Four bosons in a row of four wells, in one dimension

Four bosons (ħ = m = 1) move in the continuum on the whole line, in the potential v(x) = −5 exp(−(x + 3.25)²) − 5.5 exp(−(x + 0.75)²) − 5 exp(−(x − 1.25)²) − 5 exp(−(x − 3.25)²). They have the Gaussian repulsion w(r) = 0.5 exp(−4r²). E is the lowest level, and E′ the second level.

Bounds, including those on v, orbital energies and Onsager's cost, are rounded outwards (lower ones down, upper ones up). Gaps come from the printed numbers.

Cutting the line at ±7 with Neumann conditions can only lower E, and v ≥ −0.001 outside. With one, two, three or four particles out there, their repulsion dropped and the rest bounded as below, the energy is at least −13.274 − 0.001 = −13.275, −8.945 − 2 × 0.001 = −8.947, −4.525 − 3 × 0.001 = −4.528 or −4 × 0.001 = −0.004. So a lower bound for |x| < 7 holds on the whole line, up to −13.275.

Inside the cuts, orbitals 1 to 3 have energies of at least −4.525, −4.169, −3.730. Dropping w gives E ≥ −4 × 4.525 = −18.100.

Onsager: w is positive definite, so the four particles with countercharges 0, 1, 0.8 and 0.2 at −3.25, −0.75, 1.25 and 3.25 have energy ≥ 0, self-terms included. In place of their repulsion, v gains w(|x + 0.75|) + 0.8w(|x − 1.25|) + 0.2w(|x − 3.25|), at a cost of ½(4 + 0² + 1² + 0.8² + 0.2²)w(0) + 0.96w(2) + 0.2w(4) ≤ 1.421. The new levels inside the cuts give E ≥ −4 × 4.296 − 1.421 = −18.605, worse than dropping w.

A preliminary trial state gives E ≤ −17.5. Bazley's inequality w ≥ P[P(w + c)⁻¹P]⁻¹P − c holds for any projection P and shift c > 0. If P keeps the orbital products with energy under the cutoff −17.5 + 6c, all others stay at or above −17.5, and a finite matrix gives the bound. Projected singly, the pairs in the orbitals (1,1,1,1), even or odd under exchange, would trade means for harmonic means:
pair | number | ⟨w⟩ | 1/⟨1/(w + 0.05)⟩ − 0.05
(1,1) even | 6 | 0.123 | 0.029
First order is about −18.100 + 6 × 0.123 ≈ −17.362. The cutoff −17.2 keeps five states and gives −17.882. The best trial state's main configurations in the first eight orbitals have these uncertified weights.
orbitals | energy | in that matrix's lowest state | in the best trial state
(1,1,1,1) | −4 × 4.525 = −18.100 | 0.9506 | 0.7899
(1,1,1,2) | −3 × 4.525 − 4.169 = −17.744 | 0.0460 | 0.1669
(1,1,1,3) | −3 × 4.525 − 3.730 = −17.305 | 0.0001 | 0.0193
(1,1,2,2) | −2 × 4.525 − 2 × 4.169 = −17.388 | 0.0027 | 0.0067
(1,2,2,2) | −4.525 − 3 × 4.169 = −17.032 | left out | 0.0050
(1,1,2,3) | −2 × 4.525 − 4.169 − 3.730 = −16.949 | left out | 0.0037
(1,1,3,3) | −2 × 4.525 − 2 × 3.730 = −16.510 | left out | 0.0017
all others | – | 0.0006 | 0.0068

Rayleigh–Ritz with walls at ±7 gives upper bounds, and gaps are relative to w's effect, 0.590.
c | cutoff | Neumann states | lower | upper | gap | time
0.05 | −17.2 | 5 | −17.89 | −17.47 | 71% | 60 ms
0.2 | −16.3 | 14 | −17.68 | −17.49 | 32% | 50 ms
0.5 | −14.5 | 49 | −17.591 | −17.501 | 15% | 60 ms
1 | −11.5 | 206 | −17.537 | −17.507 | 5.1% | 0.11 s
2 | −5.5 | 1303 | −17.5163 | −17.5102 | 1.0% | 1.5 s
At the fixed cutoff −11.5, c = 0.05 gives −17.701, c = 0.5 gives −17.558, c = 1 gives −17.537 and c = 1.1 gives only the omitted states' −11.5 − 6 × 1.1 = −18.1. Altogether −17.5163 ≤ E ≤ −17.5102.

The same method encloses the other states.
state | bound without w (inside the cuts) | main orbitals and weight | lower | upper | minus E
second level | −17.744 | (1,1,1,2), 57% | −17.1387 | −17.1324 | [0.3715, 0.3839]
third level | −17.388 | (1,1,1,3), 46% | −16.9376 | −16.9340 | [0.5726, 0.5823]

Other repulsions give:
w | E | E′ − E
0.05 exp(−4r²) | [−18.02596, −18.02572] | [0.35787, 0.35836]
0.125 exp(−4r²) | [−17.9263, −17.9250] | [0.3611, 0.3638]
0.25 exp(−4r²) | [−17.7763, −17.7722] | [0.3640, 0.3725]
0.75 exp(−4r²) | [−17.311, −17.289] | [0.362, 0.406]